Anticommutation bounds for the Ising–Dzyaloshinskii–Moriya model on a centred wheel with 5 spokes

With Pauli matrices X, Y, Z on 6 sites, H is the sum of
3ZᵢZⱼ + XᵢYⱼ − YᵢXⱼ on i–j = 1–2, 1–5, 1–6, 2–3, 2–6, 3–4, 3–6, 4–5, 4–6, 5–6
Bound its lowest eigenvalue E₀.

Bounds, including those on the stars' eigenvalues, are rounded outwards (lower ones down, upper ones up). Percentages come from the printed bounds.

The 30 terms alone give E₀ ≥ −10×3 − 20×1 = −50. If strings P anticommute in pairs, (Σ cP)² = Σ c². Split H into such groups, and add up their minima:
  3Z₁Z₂ − Y₁X₅ + X₁Y₆ ≥ −√11
  X₁Y₂ + 3Z₁Z₅ − Y₁X₆ ≥ −√11
  −Y₁X₂ − Y₂X₃ + 3Z₂Z₆ ≥ −√11
  X₁Y₅ + 3Z₁Z₆ + X₅Y₆ ≥ −√11
  3Z₂Z₃ − Y₂X₆ + X₃Y₆ ≥ −√11
  X₂Y₃ + X₃Y₄ + 3Z₃Z₆ ≥ −√11
  X₂Y₆ − Y₃X₆ + 3Z₅Z₆ ≥ −√11
  3Z₃Z₄ + X₄Y₅ − Y₄X₆ ≥ −√11
  −Y₃X₄ − Y₄X₅ + 3Z₄Z₆ ≥ −√11
  3Z₄Z₅ + X₄Y₆ − Y₅X₆ ≥ −√11
So E₀ ≥ −10×√11 ≥ −33.167.

Or split H into stars, each with half of each of one site's bonds. Their lowest eigenvalues are at least −4.965 for {1…5} and −7.904 for {6}, so E₀ ≥ −32.729.

From above, take a stabilizer state with Z₁Z₅ = X₁Y₅ = Z₂Z₃ = X₂Y₃ = Z₄Z₆ = X₄Y₆ = −1. Then Y₁X₅ = Z₁Z₅·X₁Y₅ = +1, Y₂X₃ = Z₂Z₃·X₂Y₃ = +1 and Y₄X₆ = Z₄Z₆·X₄Y₆ = +1. The other 21 terms average 0, as each anticommutes with one of these (Z₁Z₂ with X₁Y₅, X₁Y₂ with Z₁Z₅, Y₁X₂ with Z₁Z₅, Z₁Z₆ with X₁Y₅, X₁Y₆ with Z₁Z₅, Y₁X₆ with Z₁Z₅, Z₂Z₆ with X₂Y₃, X₂Y₆ with Z₂Z₃, …). So E₀ ≤ −3×3 − 6×1 = −15.

Diagonalization certifies −18.72689 ≤ E₀ ≤ −18.72688. Relative to that upper bound, the groups are 77% off, the stars 75% and the stabilizer state 20%. A moment bound minimizes ⟨H⟩ requiring only ⟨O†O⟩ ≥ 0, for O in the span of 1 and:
  the 18 single Paulis (75 moments after symmetry): E₀ ≥ −28.062, 50% off
  the 30 terms, knowing only which anticommute (Lovász): E₀ ≥ −32.709, 75% off
  the terms, with their true products (230 moments): E₀ ≥ −20.624, 10% off
  + all strings on a site or bond (690 moments, 0.3 s): E₀ ≥ −19.334, 3.2% off
  + products of touching terms (900 moments, 2 s): E₀ ≥ −18.72689, <0.001% off
  + products of any two terms (1053 moments, 10 s): E₀ ≥ −18.72689, <0.001% off

Uncertified means of each type of term:
term | Lovász | last relaxation | a ground state
ZZ | −0.917 | −0.375 | −0.375
XY | −0.259 | −0.374 | −0.374
YX | 0.259 | 0.374 | 0.374